The spinless Salpeter equation for a particle of mass 1 in the Gaussian well

In the continuum in three dimensions (ħ = c = 1), H = √(p² + 1) + V(r), with V = −1.4e^(−0.02r²). Bound the lowest level E for ℓ = 0, 1 and 2. Gaps are relative to the binding energy below 1.

Bounds are rounded outwards (lower ones down, upper ones up). Gaps and other percentages come from the printed numbers.

Two local substitutes for the root give lower bounds. One is Herbst's inequality, which in the sector ℓ is |p| ≥ C/r with C = 2Γ(ℓ/2 + 1)²/Γ(ℓ/2 + ½)². It's applied after √(p² + 1) ≥ s|p| + √(1 − s²) for any s in [0, 1]. The other uses that the square root is operator monotone: for any φ(r), 1 + p² ≥ M = 1 + φ′ + (2ℓ + 2)φ/r − φ², so H ≥ V + √M if M ≥ 0. From above, the root lies below each tangent (1 + p² + μ²)/(2μ), which gives a Schrödinger operator, and Ritz's method can take it exactly in momentum space. All bounds are proved in interval arithmetic. Brackets show the gap to the best bound on the other side.

For ℓ = 0, where the binding energy is about 1.08 (uncertified):
- With C = 2/π and s = 0.37, V + 0.37C/r ≥ −1.184, with its minimum at r ≈ 1.6, and the mass adds about 0.929, so E ≥ −0.26 (16%).
- φ = 0.29r e^(−0.1r) gives M = 1 + 0.87e^(−0.1r) − 0.029r e^(−0.1r) − 0.0841r²e^(−0.2r) and E ≥ −0.095 (1.2%), tightest at r ≈ 2.4.
- φ = 0.346r e^(−0.1r) − 0.213r/(2 + r) gives M = 1 + 1.038e^(−0.1r) − 0.0346r e^(−0.1r) − 0.119716r²e^(−0.2r) − 0.639/(2 + r) + 0.147396r²e^(−0.1r)/(2 + r) + 0.213r/(2 + r)² − 0.045369r²/(2 + r)² and E ≥ −0.0891 (0.65%), tightest at r ≈ 0 and 2.1.
- The best φ solves a Klein–Gordon problem: a validated node count shows 1 + p² ≥ max(−0.0831 − V, 0)², so E ≥ −0.0831 (0.098%).
- The nonrelativistic tangent μ = 1 adds 1 to the level of p²/2 + V, at most −1.06413, so E ≤ −0.0641 (1.8%).
- The tangent μ = 1.16 adds about 1.01103 to the level of p²/2.32 + V, at most −1.08686, so E ≤ −0.0758 (0.68%).
- The radial function e^(−0.64r) has ⟨V⟩ ≈ −1.22571 and ⟨p²⟩ = 0.4096, so Jensen's inequality would put its kinetic term below 1.18727. Its momentum density, ∝ p²/(p² + 0.4096)⁴, gives about 1.16857, so E ≤ −0.0571 (2.4%).
- Polynomials of 4, 6 and 8 terms times e^(−2r) give E ≤ −0.074000, −0.082018 and −0.082043 (1.0 s).
So −0.0831 ≤ E ≤ −0.082043, a gap of 0.098%. The last Ritz step gained 2.4% of that.

For ℓ = 1, where the binding energy is about 0.891 (uncertified):
- With C = π/2 and s = 0.53, V + 0.53C/r ≥ −0.9029, with its minimum at r ≈ 2.6, and the mass adds about 0.8480, so E ≥ −0.055 (18%).
- φ = 0.316r e^(−0.1r) gives M = 1 + 1.58e^(−0.1r) − 0.0316r e^(−0.1r) − 0.099856r²e^(−0.2r) and E ≥ 0.098 (1.3%), tightest at r ≈ 3.2.
- φ = 0.374r e^(−0.1r) − 0.243r/(2 + r) gives M = 1 + 1.87e^(−0.1r) − 0.0374r e^(−0.1r) − 0.139876r²e^(−0.2r) − 1.215/(2 + r) + 0.181764r²e^(−0.1r)/(2 + r) + 0.243r/(2 + r)² − 0.059049r²/(2 + r)² and E ≥ 0.1025 (0.79%), tightest at r ≈ 2.8.
- The best φ gives E ≥ 0.1083 (0.13%).
- The nonrelativistic tangent μ = 1 adds 1 to the level of p²/2 + V, at most −0.85370, so E ≤ 0.1463 (4.3%).
- The tangent μ = 1.25 adds 1.025 to the level of p²/2.5 + V, at most −0.90695, so E ≤ 0.1181 (1.1%).
- The radial function r e^(−0.8r) has ⟨V⟩ ≈ −1.13022 and ⟨p²⟩ = 0.64, so Jensen's inequality would put its kinetic term below 1.28063. Its momentum density, ∝ p⁴/(p² + 0.64)⁶, gives about 1.26063, so E ≤ 0.1305 (2.5%).
- Polynomials of 4, 6 and 8 terms times r e^(−1.5r) give E ≤ 0.109745, 0.109503 and 0.109495 (1.3 s).
So 0.1083 ≤ E ≤ 0.109495, a gap of 0.13%. The last Ritz step gained 0.67% of that.

For ℓ = 2, where the binding energy is about 0.713 (uncertified):
- With C = 8/π and s = 0.62, V + 0.62C/r ≥ −0.6477, with its minimum at r ≈ 3.3, and the mass adds about 0.7846, so E ≥ 0.136 (21%).
- φ = 0.33r e^(−0.1r) gives M = 1 + 2.31e^(−0.1r) − 0.033r e^(−0.1r) − 0.1089r²e^(−0.2r) and E ≥ 0.276 (1.6%), tightest at r ≈ 3.6.
- φ = 0.39r e^(−0.1r) − 0.25r/(2 + r) gives M = 1 + 2.73e^(−0.1r) − 0.039r e^(−0.1r) − 0.1521r²e^(−0.2r) − 1.75/(2 + r) + 0.195r²e^(−0.1r)/(2 + r) + 0.25r/(2 + r)² − 0.0625r²/(2 + r)² and E ≥ 0.2800 (0.99%), tightest at r ≈ 3.3.
- The best φ gives E ≥ 0.2859 (0.17%).
- The nonrelativistic tangent μ = 1 adds 1 to the level of p²/2 + V, at most −0.65482, so E ≤ 0.3452 (8.3%).
- The tangent μ = 1.34 adds about 1.04313 to the level of p²/2.68 + V, at most −0.74597, so E ≤ 0.2972 (1.6%).
- The radial function r² e^(−0.92r) has ⟨V⟩ ≈ −1.03470 and ⟨p²⟩ = 0.8464, so Jensen's inequality would put its kinetic term below 1.35883. Its momentum density, ∝ p⁶/(p² + 0.8464)⁸, gives about 1.33847, so E ≤ 0.3038 (2.5%).
- Polynomials of 4, 6 and 8 terms times r² e^(−1.5r) give E ≤ 0.287296, 0.287093 and 0.287089 (1.1 s).
So 0.2859 ≤ E ≤ 0.287089, a gap of 0.17%. The last Ritz step gained 0.34% of that.

The step from ℓ = 0 to ℓ = 1 is therefore between 0.1903 and 0.1926.